Boundary terms in a cluster bound for the t–J model on the chain at n = 1/2

Spin-½ electrons move on an infinite one-dimensional lattice, and the operators c are projected so that no site is doubly occupied. The bonds are j–(j+1). Each site has two bonds.

  H = Σ_bonds [−t T_ij + J(S_i·S_j − (1/4) n_i n_j)],

with T_ij = Σ_σ (c†_iσ c_jσ + h.c.), n_i = n_i↑ + n_i↓ and S_i the spin at i. Here t = 1 and J = 1. There are n = 1/2 electrons per site, and e is the ground-state energy per site.

Take 8 consecutive sites, numbered 1 to 8. Which equalities between the means of equivalent operators raise its lower bound on e most, starting from equal weights?

Bounds are rounded outwards (lower ones down, upper ones up). Gaps and percentages come from the printed numbers.

Averaging a ground state over the lattice's symmetries keeps its energy and gives equivalent terms equal means. So if a cluster operator h has the same total coefficient, for each type of term, as one cell of H − μ Σ n_i, then e − 0.5μ = ⟨h⟩, which is at least the lowest level λ of h over all sectors of particle number and Sᶻ. Each bound has its own best μ, and a cluster's means refer to a mixture of the lowest states of h with the right density. The cluster has the bonds 12 23 34 45 56 67 78. Equal weights give
  h = −(1/7)(T_12 + T_23 + T_34 + T_45 + T_56 + T_67 + T_78) + (1/7)(S_1·S_2 + S_2·S_3 + S_3·S_4 + S_4·S_5 + S_5·S_6 + S_6·S_7 + S_7·S_8) − (1/28)(n_1 n_2 + n_2 n_3 + n_3 n_4 + n_4 n_5 + n_5 n_6 + n_6 n_7 + n_7 n_8) − μ[0.125(n_1 + n_2 + n_3 + n_4 + n_5 + n_6 + n_7 + n_8)],
and e ≥ −0.8029 at μ ≈ −0.50. The largest sector has 560 states. Some of the means that should agree are (uncertified)
  T_12 0.778, T_23 0.556, T_34 0.696, T_45 0.544;
  S_1·S_2 −0.052, S_2·S_3 −0.182, S_3·S_4 −0.089, S_4·S_5 −0.076;
  n_1 n_2 0.072, n_2 n_3 0.258, n_3 n_4 0.165, n_4 n_5 0.192;
  n_1 0.377, n_2 0.570, n_3 0.551, n_4 0.502.

Upper bounds come from trial states. Uncorrelated sites, filled at random, have energy −0.0625. A Fermi sea with one fixed spin direction on each site (a net spin of 0.25 per site) gives e ≤ −0.6366. Matrix-product states of bond dimension 16, 40 and 100 give e ≤ −0.7533, −0.7550 and −0.7552. A gap is the distance from a lower bound to −0.7552, relative to the energy −0.0625 + 0.7552 = 0.6927 gained over the uncorrelated sites.

If operators F and G are equivalent in the lattice, a multiple of F − G may be added to h, and the best one forces ⟨F⟩ = ⟨G⟩. Below, operators are averaged over the permutations generated by (1 8)(2 7)(3 6)(4 5). For the five types of operator whose means disagree most, among simple ones on up to three orbitals, imposing just the most violated relation gives
  T_14 − T_36, with mean 0.367: e ≥ −0.7969;
  T_12 − T_45, with mean 0.234: e ≥ −0.7960;
  n_2 T_78 − n_1 T_67, with mean 0.225: e ≥ −0.7908;
  T_13 − T_35, with mean 0.213: e ≥ −0.7977;
  n_2 T_34 − n_1 T_23, with mean 0.208: e ≥ −0.7956.
Each step below makes such trials and keeps the best, reoptimizing all coefficients.
step | F | G | ⟨F⟩, ⟨G⟩ before | both after | lower bound | its rise as a share of the starting gap
1 | n_2 T_78 | n_1 T_67 | 0.441, 0.216 | 0.325 | −0.7908 | 25%
2 | T_13 | T_35 | 0.543, 0.291 | 0.429 | −0.7826 | 17%
3 | T_12 | T_34 | 0.691, 0.605 | 0.635 | −0.7803 | 4.8%
4 | n_3 T_67 | n_1 T_45 | 0.347, 0.277 | 0.308 | −0.7787 | 3.4%
5 | T_16 | T_27 | −0.196, −0.283 | −0.233 | −0.7779 | 1.7%
6 | n_3 T_14 | n_4 T_36 | 0.102, 0.060 | 0.077 | −0.7772 | 1.5%
7 | n_4 T_78 | n_3 T_67 | 0.336, 0.312 | 0.318 | −0.7769 | 0.6%
8 | n_2 n_6 | n_1 n_5 | 0.252, 0.237 | 0.245 | −0.7766 | 0.6%
9 | n_3 n_6 | n_1 n_4 | 0.239, 0.228 | 0.232 | −0.7765 | 0.2%
10 | n_2 n_7 | n_1 n_6 | 0.248, 0.233 | 0.238 | −0.7764 | 0.2%
11 | n_3 T_48 | n_2 T_37 | 0.057, 0.042 | 0.047 | −0.7764 | 0%
12 | n_4 T_67 | n_2 T_45 | 0.321, 0.311 | 0.315 | −0.7762 | 0.4%

Steps 1, 2, 4, 5, 6, 7, 8, 9, 10, 11 and 12 bring in operators that h did not contain. Rounded to three decimals, the final certificate, at μ = −0.689, adds to h
  0.039(n_2 T_78 − n_1 T_67) + 0.033(T_13 − T_35) + 0.069(T_12 − T_34) + 0.021(n_3 T_67 − n_1 T_45) + 0.019(T_16 − T_27) + 0.029(n_3 T_14 − n_4 T_36) + 0.047(n_4 T_78 − n_3 T_67) + 0.031(n_2 n_6 − n_1 n_5) + 0.028(n_3 n_6 − n_1 n_4) + 0.019(n_2 n_7 − n_1 n_6) + 0.014(n_3 T_48 − n_2 T_37) + 0.025(n_4 T_67 − n_2 T_45).
With 0, 1, 2, … electrons the lowest levels are about 0.00, −0.22, −0.37, −0.411, −0.432, −0.429, −0.409, −0.25, −0.04. The proved minimum gives e ≥ −0.4317 − 0.689 × 0.5 = −0.7762.

Optimizing the weights of H's terms imposes 12 relations and gives −0.7759. Whole families, with S_ij = ½ c†_i σ c_j + h.c. (σ being the Pauli matrices), add next to nothing to that. The trials were of n_k T_ij, S_k·S_ij, n_k S_i·S_j, n_i n_j, S_i·S_j, n_k n_i n_j and T_ij, each alone, and of those on two orbitals together.

The gap 0.0207 of the best bound splits among the terms of H by the difference of their uncertified means:
term | coefficient per site | mean in the bound | in the best trial state | part of the gap
T_ij | −1 | 0.63881 | 0.62141 | 0.0174
S_i·S_j | 1 | −0.09594 | −0.09157 | 0.0044
n_i n_j | −0.25 | 0.16428 | 0.16925 | −0.0012
These approximate parts add up to 0.0206.

Result: −0.7759 ≤ e ≤ −0.7552, a gap of 3.0%. The lower bound comes from optimizing the weights of H's terms, by a separate certificate that is not shown. The best mean-field energy found, −0.6366, is too high by 0.1186 to 0.1393.